The ground-state spin of spins 3/2 on a centred cube

All 9 sites have spin s = 3/2. H = Σ J Sᵢ·Sⱼ over 20 bonds:
J = 4 on 1–9, 2–9, 3–9, 4–9, 5–9, 6–9, 7–9, 8–9
J = 1 on 1–2, 1–4, 1–6, 2–3, 2–7, 3–4, 3–8, 4–5, 5–6, 5–8, 6–7, 7–8
Without diagonalizing, which total spin from 1/2 to 27/2 has the least energy E(S)? M is the total Sᶻ.

Bounds are rounded outwards (lower ones down, upper ones up). Differences and the percentage come from the printed bounds.

Lieb–Mattis fails on the loop 1–2–9–1, with its 3 antiferromagnetic bonds. A best collinear state turns 9 down and frustrates 12 bonds, for an energy −99 + 2×27 = −45 and |M| = 21/2.

S(A) sums the spins on the sites A, and a ⊗ b → c gives the sizes of two spins and of their sum. In a coupled state Sᵢ acts as gᵢS(A) (projection theorem), with g = 1 at first. Joining A to B adds the energy K times the product S(A)·S(B), where K = Σ J gᵢgⱼ over the bonds between them:
  Align S(1,3,5,7) to 6: g = 1/4.
  Align S(2,4,6,8) to 6: g = 1/4.
  S(1,3,5,7) with S(2,4,6,8), 6 ⊗ 6 → 8: product (72 − 42 − 42)/2 = −6, K = 12×1×(1/4)×(1/4) = 0.75, energy −4.5; g scales by 1/2 and 1/2.
  S(1…8) with S₉, 8 ⊗ 3/2 → 13/2: product (48.75 − 72 − 3.75)/2 = −13.5, K = 8×4×(1/8) = 4, energy −54.
So min E ≤ −4.5 − 54 = −58.5, with S = 13/2. A matrix-product state certifies E(11/2) ≤ −58.831. Any sector with a lower bound above that is out.

Split H − (2684/59)M into solvable pieces and their symmetry images, whose minima add up to a lower bound. M′ is a piece's own M:
  (46/177) S₉·S(1…5,7) − (391/177)M′ is least at 3/2 ⊗ 9 → 15/2: (46/177)×(−15) − (391/177)×(15/2) = −2415/118 [12 images]
  (14/59) S₉·S(1…7) − (140/59)M′ is least at 3/2 ⊗ 21/2 → 9: (14/59)×(−69/4) − (140/59)×9 = −3003/118 [8 images]
  (1/2) S(1,3)·S(2,4) − 3M′ is least at 3 ⊗ 3 → 5: (1/2)×3 − 3×5 = −27/2 [6 images]
Bonds in several pieces get their full J: 2×1/2 = 1 on 1–2; 9×46/177 + 7×14/59 = 4 on 1–9 (and bonds equivalent by symmetry). The pieces' fields total 3×3 + 7×140/59 + 9×391/177 = 2684/59 on 1…8; 8×140/59 + 12×391/177 = 2684/59 on 9. The sum is −12×2415/118 − 8×3003/118 − 6×27/2 = −31281/59, so at M = S, E(S) ≥ −31281/59 + (2684/59)S. That reaches −58.831 at S ≈ 10.36, and excludes S ≥ 21/2.

A moment bound minimizes ⟨H⟩ requiring only ⟨O†O⟩ ≥ 0 for spin polynomials O of a given degree (at degree 3, scalars and vectors on connected sites), and that S² acts as S(S+1) in the moments used. Optimality adds two facts about a sector's lowest state: ⟨[H, Sᵢ·Sⱼ×Sₖ]⟩ = 0, and ⟨[O, [H, O]]⟩ ≥ 0 for O = Σ c Sᵢ·Sⱼ. Certified bounds on E(S) (costs are for S = 11/2), with a dash where one wasn't run:
S | multiplets | degree 1 (4 moments, <0.1 s) ≥ | degree 2 (38, <0.1 s) ≥ | + optimality (38, 0.1 s) ≥ | + degree 3 (226, 1 s) ≥ | trial ≤
1/2 | 2400 | −63.763 | −48.119 | – | – | –
3/2 | 4269 | −69.376 | −51.834 | – | – | –
5/2 | 5256 | −73.930 | −54.787 | – | – | –
7/2 | 5300 | −77.665 | −56.978 | – | – | –
9/2 | 4600 | −80.623 | −58.407 | −58.370 | −58.207 | −58.188
11/2 | 3501 | −82.818 | −59.075 | −59.037 | −58.848 | −58.831
13/2 | 2352 | −84.256 | −58.982 | −58.945 | −58.739 | −58.726
15/2 | 1392 | −84.938 | −58.127 | – | – | –
17/2 | 720 | −84.868 | −56.512 | – | – | –
19/2 | 321 | −84.045 | −54.136 | – | – | –
The spins not listed are already excluded.

Degree 1 removes none; degree 2 removes S = 1/2 to 9/2, 15/2, 17/2 and 19/2; optimality removes none; degree 3 removes S = 13/2. E(11/2) is enclosed to 0.017 (0.029% of 58.831). So the ground state has S = 11/2, and not the collinear 21/2. The lowest level of another spin lies between −58.739 + 58.831 = 0.092 and −58.726 + 58.848 = 0.122 higher. In H − hM, no higher spin crosses before h = 0.092.

Uncertified mean ⟨Sᶻᵢ⟩ at M = S = 11/2 in the last relaxation (trial state in brackets): 0.85 (0.85) on {1…8}, −1.27 (−1.27) on {9}. Over all sites they add up to M, apart from rounding.